Moment hierarchy for the spin-1 Heisenberg model on the J₁–J₂ face-centred cubic lattice, J = (1, 0.3)

Spins 1 sit on the infinite J₁–J₂ face-centred cubic lattice. Its 3D cell has one site (A), and A(1,0,0) is A shifted by (1,0,0) cells. Each cell's nine bonds form two symmetry classes:
class 1, J₁ = 1: A–A(1,0,0), A–A(0,1,0), A–A(0,0,1), A–A(1,−1,0), A–A(1,0,1), A–A(0,1,1) (first neighbours, making a connected net)
class 2, J₂ = 0.3: A–A(1,1,1), A–A(1,−1,1), A–A(1,−1,−1) (second neighbours, making separate nets)
H = Σ J Sᵢ·Sⱼ counts each bond once, with ħ = 1. Bound the ground-state energy per site, e.

Bounds and proved ranges are rounded outwards (lower ends down, upper ends up). Gaps and percentages come from the printed numbers.

Let c₁, c₂ be the means of ⟨S·S⟩ over each class. Then e = 6c₁ + 0.9 c₂. Adding angular momenta shows 6c₁ ≥ −4 on a tetrahedron (A, A(1,0,0), A(0,1,0), A(0,0,−1)) and 12c₁ + 3c₂ ≥ −6 on a 6-site simplex (A, A(1,0,0), A(0,0,−1), A(1,−1,0), A(0,−1,−1), A(1,−1,−1)). Multiplying by 0.4 and 0.3 and summing gives e ≥ −3.4000.

Any state bounds e from above. These repeat a unit along the given cell vectors, perhaps with commuting or disjoint gates on top, so that interval arithmetic can evaluate them on the infinite lattice.
optimized unit | repeated by | e ≤
four unentangled spins | (1,1,1) (1,0,2) (1,−1,−1) | −1.7 + 10⁻⁶
four spins with 36 commuting gates exp(−iθSᶻSᶻ), one a bond, in local axes | (1,1,1) (1,0,2) (1,−1,−1) | −2.0565
one 8-site cluster | (2,0,0) (1,0,2) (1,−2,0) | −1.8949
one 8-site cluster joined by two 3-site and one 2-site gate | (2,0,0) (1,0,2) (1,−2,0) | −1.9787

The matrix ⟨P†Q⟩ over any list of operators is positive semidefinite in every state. A ground state averaged over symmetries keeps its energy, so entries can be equated under translations and 48 point operations, and many vanish or coincide by spin symmetries and time reversal. Optimizing over the remaining entries, or moments, is a semidefinite program, whose dual certificate is verified in interval arithmetic. The list is centred on A, with 1 included, and reach is the sum of an operator's sites' distances from the centre, in bonds. For example, with A, A(1,0,0), A(1,1,1) as sites 0 to 2, the matrix's real part, summed over components, includes
P \ Q | S₀ | S₁ | S₂ | iS₀×S₁ | iS₀×S₂
S₀ | 2 | c₁ | c₂ | −c₁ | −c₂
S₁ | c₁ | 2 | c₁ | c₁ | 0
S₂ | c₂ | c₁ | 2 | 0 | c₂
iS₀×S₁ | −c₁ | c₁ | 0 | 4 − c₁ − ⟨(S₀·S₁)²⟩ | 2c₁ − Re⟨(S₀·S₁)(S₀·S₂)⟩
iS₀×S₂ | −c₂ | 0 | c₂ | 2c₁ − Re⟨(S₀·S₁)(S₀·S₂)⟩ | 4 − c₂ − ⟨(S₀·S₂)²⟩

rung | operators added (how many) | moments | e ≥ | relative gap to −2.0565 | uncertified c₁, c₂ | seconds
1 | Sᵢ to reach 1 (19) | 6 | −3.4001 | 65% | −0.67, 0.67 | <0.1
2 | Sᵢ·Sⱼ on bonds to reach 2 (78) | 63 | −3.4001 | 65% | −0.67, 0.67 | <0.1
3 | Sᵢ×Sⱼ on bonds to reach 2 (78) | 125 | −2.6520 | 29% | −0.49, 0.29 | 0.2
4 | rank-2 SᵢSⱼ on bonds to reach 2 (78) | 125 | −2.6518 | 29% | −0.49, 0.29 | 0.3
5 | products of spins two steps apart to reach 2 (477) | 845 | −2.3827 | 16% | −0.44, 0.27 | 4
6 | Sᵢ to reach 3 (231); Sᵢ·Sⱼ on bonds to reach 3 (264); rank-2 SᵢSⱼ on bonds to reach 3 (264) | 1999 | −2.2910 | 11% | −0.42, 0.26 | 28
Rank 2 is the symmetric traceless part of the tensor product, and pairs two steps apart get all three products.

Starting from rung 5's −2.3827, each group of operators is either dropped or extended by one shell, and the extensions' gains were used to choose rung 6:
operators | e ≥ if dropped | next reach (how many) | moments | e ≥ if extended
Sᵢ | −2.9811 | 2 (85) | 845 | −2.3518
Sᵢ·Sⱼ on bonds | −2.6105 | 3 (264) | 1233 | −2.3827
Sᵢ×Sⱼ on bonds | −2.6768 | 3 (264) | 1592 | −2.3827
rank-2 SᵢSⱼ on bonds | −2.3828 | 3 (264) | 1966 | −2.3827
products of spins two steps apart | −2.6518 | not run | – | –
Dropping Sᵢ costs most, 0.5984 or 183% of that rung's gap. Of the extensions that were run, that of Sᵢ gains most, 0.0309 or 9.5% of that rung's gap.

Rung 6 raises the −3.4000 worked out above to −2.2910, with a separate certificate that isn't printed. So −2.2910 ≤ e ≤ −2.0565, which is 0.3565 to 0.5910 below the unentangled state's −1.7. Minimizing and maximizing a mean under rung 5 and e ≤ −2.0565 bounds it too.
symmetry-averaged mean | rung 6, uncertified | best trial state | proved range
c₁ | −0.421 | −0.392 | −0.451 to −0.284
c₂ | 0.262 | 0.328 | −0.386 to 0.665
S·S on A–A(1,1,0) (2 steps) | 0.294 | not run | −0.044 to 0.428
S·S on A–A(2,0,0) (2 steps) | −0.212 | not run | −0.483 to 0.581
S·S on A–A(1,1,−1) (3 steps) | −0.774 | not run | −1.432 to 0.997
S·S on A–A(2,1,0) (3 steps) | 0.186 | not run | −0.504 to 0.541

At other values of J₂, rung 5 and a state with commuting gates, its repeating unit and angles chosen afresh for each row, give these bounds, beside the rung's uncertified means:
J₂ | e ≥ | e ≤ | relative gap | c₁ | c₂ | S·S on A–A(1,1,0)
−0.3 | −3.3585 | −3.1869 | 5.4% | −0.42 | 0.92 | −0.27
−0.1 | −2.8538 | −2.6229 | 8.8% | −0.44 | 0.66 | 0.04
0.1 | −2.5788 | −2.2572 | 14% | −0.45 | 0.38 | 0.32
0.5 | −2.3014 | −1.8202 | 26% | −0.35 | −0.14 | 0.28
0.7 | −2.7110 | −2.4096 | 13% | −0.12 | −0.96 | 0.09
1.1 | −3.9794 | −3.6673 | 8.5% | −0.06 | −1.10 | 0.04